Anticommutators of three-fermion operators for the Hubbard model on an infinite comb

The number of electrons is free. h is the hopping below for each spin, plus U(n↑ − ½)(n↓ − ½) on each site of one cell. H is the sum of h over all shifts of the site numbers by multiples of 2. Enclose the ground-state energy per cell, e₀, for
  (a) the hopping (−4c₁†c₂ − 4c₁†c₃ + h.c.), with U = 8
  (b) the hopping (−3c₁†c₂ − 3c₁†c₃ + h.c.), with U = 8
  (c) the hopping (−c₁†c₂ − c₁†c₃ + h.c.), with U = 16, 8 site by site
  (d) the hopping (−3c₁†c₂ − 3c₁†c₃ + h.c.), with U = 8, 24 site by site

Bounds are rounded outwards (lower ones down, upper ones up). Percentages come from the rounded numbers as printed.

(a) For the annihilator χ of one site and spin, let ζ = 2n − 1 for the opposite spin there. Let η be (U/8)ζχ plus each neighbour's annihilator times a share of that bond's hopping. Then η†η + ηη† is the number r², the sum of the squared coefficients. With A = rχ + η and B = rχ − η, A†A + BB† = 2r(r + K), where K is the site's shares of the bonds plus half its interaction. So K ≥ −r. Take, for one translate of each site,
  at c₃, η = ζc₃ − 2c₁ − 3c₄ − 2c₅, r² = 1 + 4 + 9 + 4 = 18
  at c₂, η = ζc₂ − c₁, r² = 1 + 1 = 2
Each bond's two shares add up to its hopping, so H is the sum of the K over sites and spins, and e₀ ≥ −2(3√2 + √2) = −8√2 ≥ −11.3138.

For an upper bound, use a product of dimers, between which hopping has mean 0. A dimer with hopping t and repulsions U and U′ has the ground-state energy −√(4t² + (U + U′)²/16), and a lone electron has −U/4. Take the dimer 1–2 in every cell. Then e₀ ≤ −√(64 + 16) = −4√5 ≤ −8.9442.

Hence −11.3138 ≤ e₀ ≤ −8.9442, a gap of 48% of the trial energy's depth below the level of separate atoms (at −4).

(b) Take, for one translate of each site,
  at c₃, η = ζc₃ − (3/2)c₁ − 2c₄ − (3/2)c₅, r² = 1 + 9/4 + 4 + 9/4 = 19/2
  at c₂, η = ζc₂ − c₁, r² = 1 + 1 = 2
So e₀ ≥ −2(√38/2 + √2) = −2√2 − √38 ≥ −8.9929.

Take the dimer 1–2 in every cell. Then e₀ ≤ −√(36 + 16) = −2√13 ≤ −7.2111.

Hence −8.9929 ≤ e₀ ≤ −7.2111, a gap of 55% of the trial energy's depth below the level of separate atoms (at −4).

(c) Take, for one translate of each site,
  at c₃, η = 2ζc₃ − (1/2)c₁ − (1/2)c₄ − (1/2)c₅, r² = 4 + 1/4 + 1/4 + 1/4 = 19/4
  at c₂, η = ζc₂ − (1/2)c₁, r² = 1 + 1/4 = 5/4
So e₀ ≥ −2(√19/2 + √5/2) = −√5 − √19 ≥ −6.5950.

Take the dimer 1–2 in every cell. Then e₀ ≤ −√(4 + 36) = −2√10 ≤ −6.3245.

Hence −6.5950 ≤ e₀ ≤ −6.3245, a gap of 83% of the trial energy's depth below the level of separate atoms (at −6).

(d) Take, for one translate of each site,
  at c₃, η = ζc₃ − (3/2)c₁ − (3/2)c₄ − (3/2)c₅, r² = 1 + 9/4 + 9/4 + 9/4 = 31/4
  at c₂, η = 3ζc₂ − (3/2)c₁, r² = 9 + 9/4 = 45/4
So e₀ ≥ −2(√31/2 + 3√5/2) = −3√5 − √31 ≥ −12.2760.

Take the dimer 1–2 in every cell. Then e₀ ≤ −√(36 + 64) = −10.

Hence −12.2760 ≤ e₀ ≤ −10, a gap of 114% of the trial energy's depth below the level of separate atoms (at −8).